A particle in an undecomino with one partition

· A B · ·
C D E F G
H I J K ·

A to K are unit squares. A wall of zero thickness stands between D and E. Bound the lowest eigenvalue λ of the continuum −∇² in the lettered region, with ψ = 0 on its walls. Which shared edges matter most to the lower bound?

Bounds are rounded outwards (lower ones down, upper ones up). Gaps, losses and percentages come from the printed bounds.

Enlarging the region lowers λ, so the enclosing 5×3 box gives λ ≥ π²(1/25 + 1/9) ≥ 1.491. Rounding it into a disc of the same area 11 also lowers it (Faber–Krahn), so λ ≥ 2.4048²π/11 ≥ 1.651. Along a wall-to-wall chord of length ℓ, the kinetic energy is at least π²/ℓ² per unit probability. Summed over the axis-parallel chords through a point, 1/ℓ² is 1/16 + 1/9 = 25/144 in I and J; 1/9 + 1/9 = 2/9 in E; 1/16 + 1/4 = 5/16 in H and K; 1/9 + 1/4 = 13/36 in A, B, D and F; 1/4 + 1/4 = 1/2 in C; 1/9 + 1 = 10/9 in G. So λ ≥ 25π²/144 ≥ 1.713.

The inscribed 2×2 rectangle CDHI gives λ ≤ π²/2 ≤ 4.935. A better trial state mixes the normalized ground states of four rectangles, each extended by zero: u₁ on EFJK (2×2, level 4.935), u₂ on HIJK (4×1, level 10.49), u₃ on BEJ (1×3, level 10.97) and u₄ on EFG (3×1, level 10.97). Where they overlap, (∫uᵢuⱼ, ∫∇uᵢ·∇uⱼ) is (0.360, 1.12) for u₁u₂; (0.486, 1.74) for u₁u₃ and u₁u₄; (0.207, 0.356) for u₂u₃; (0.256, 0.563) for u₃u₄. These are rounded to the safe side, and ψ = 10u₁ + u₂ + u₃ + u₄ has ∫ψ² ≥ 130.566 and ∫|∇ψ|² ≤ 619.768, so λ ≤ 4.747.

Hersch's method gives each shared edge its own number p, and adds p∫ψ² over that edge to the energy on one side and −p∫ψ² on the other, which changes nothing in total. Each square then separates into intervals with these Robin coefficients at their ends (∞ at walls), and λ is at least the lowest square's level. The table gives each interval's two coefficients and its ground state, with rounded constants and coordinates measured within the square, and adds up the exact levels, each rounded down.

square | x ends: ground state | y ends: ground state | level ≥
A | (∞, −0.1): sin(1.50x) | (−0.5, ∞): sin(1.17(1−y)) | 2.26 + 1.35 = 3.61
B | (0.1, ∞): sin(1.63(1−x)) | (−0.7, ∞): sin(0.921(1−y)) | 2.66 + 0.84 = 3.50
C | (∞, −0.9): sin(0.542x) | (0.4, ∞): sin(1.79(1−y)) | 0.29 + 3.20 = 3.49
D | (0.9, ∞): sin(1.99(1−x)) | (−0.6, 0.5): cosh(0.643(1−y) + 1.0) | 3.97 − 0.42 = 3.55
E | (∞, 0.6): sin(1.88x) | (−0.4, 0.7): sin(0.135(1−y) + 0.19) | 3.53 + 0.01 = 3.54
F | (−0.6, 2.5): sin(0.493(1−x) + 0.19) | (0.5, ∞): sin(1.84(1−y)) | 0.24 + 3.37 = 3.61
G | (−2.5, ∞): sinh(2.46(1−x)) | (∞, ∞): sin(πy) | −6.08 + 9.86 = 3.78
H | (∞, −0.2): sin(1.43x) | (∞, −0.4): sin(1.26y) | 2.05 + 1.59 = 3.64
I | (0.2, −0.2): exp(0.2x) | (∞, 0.6): sin(1.88y) | −0.04 + 3.53 = 3.49
J | (0.2, 0.1): cos(0.539x − 0.36) | (∞, 0.4): sin(1.79y) | 0.29 + 3.20 = 3.49
K | (−0.1, ∞): sin(1.50(1−x)) | (∞, −0.5): sin(1.17y) | 2.26 + 1.35 = 3.61

Hence λ ≥ 3.49, set by C, I and J. Subdividing tightens this. Each row below uses the optimal p on its grid for the lower bound, and Rayleigh–Ritz with piecewise biquadratic functions for the upper one. Graded parts grow as 1:3:5:… from both ends.

parts per side | numbers p | functions | lower | upper | gap/upper | time
1 | 13 | 26 | 3.55 | 4.28 | 17% | 9 ms
2 equal | 70 | 140 | 3.80 | 4.18 | 9.1% | 20 ms
4 equal | 316 | 632 | 3.95 | 4.15 | 4.8% | 40 ms
8 equal | 1336 | 2672 | 4.031 | 4.124 | 2.3% | 0.1 s
8 graded | 1336 | 2672 | 4.070 | 4.113 | 1.0% | 0.1 s
16 graded | 5488 | 10976 | 4.096 | 4.110 | 0.34% | 0.7 s

The certificate's 3.49 closes 74% of the gap between the chords' 1.713 and the upper bound 4.110.

The undivided squares give 3.555 with optimal p. Here one edge at a time is held at p = 0, a plain Neumann cut, and the others are re-optimized.

edge | size of its best p | λ ≥ | loss
C–D | 0.87 | 3.336 | 0.219
E–F | 0.66 | 3.357 | 0.198
F–G | 2.55 | 3.373 | 0.182
D–I | 0.57 | 3.436 | 0.119
E–J | 0.47 | 3.444 | 0.111
F–K | 0.54 | 3.457 | 0.098
B–E | 0.72 | 3.464 | 0.091
A–D | 0.48 | 3.520 | 0.035
C–H | 0.38 | 3.534 | 0.021
I–J | 0.16 | 3.538 | 0.017
H–I | 0.27 | 3.545 | 0.010
A–B | 0.15 | 3.552 | 0.003
J–K | 0.09 | 3.553 | 0.002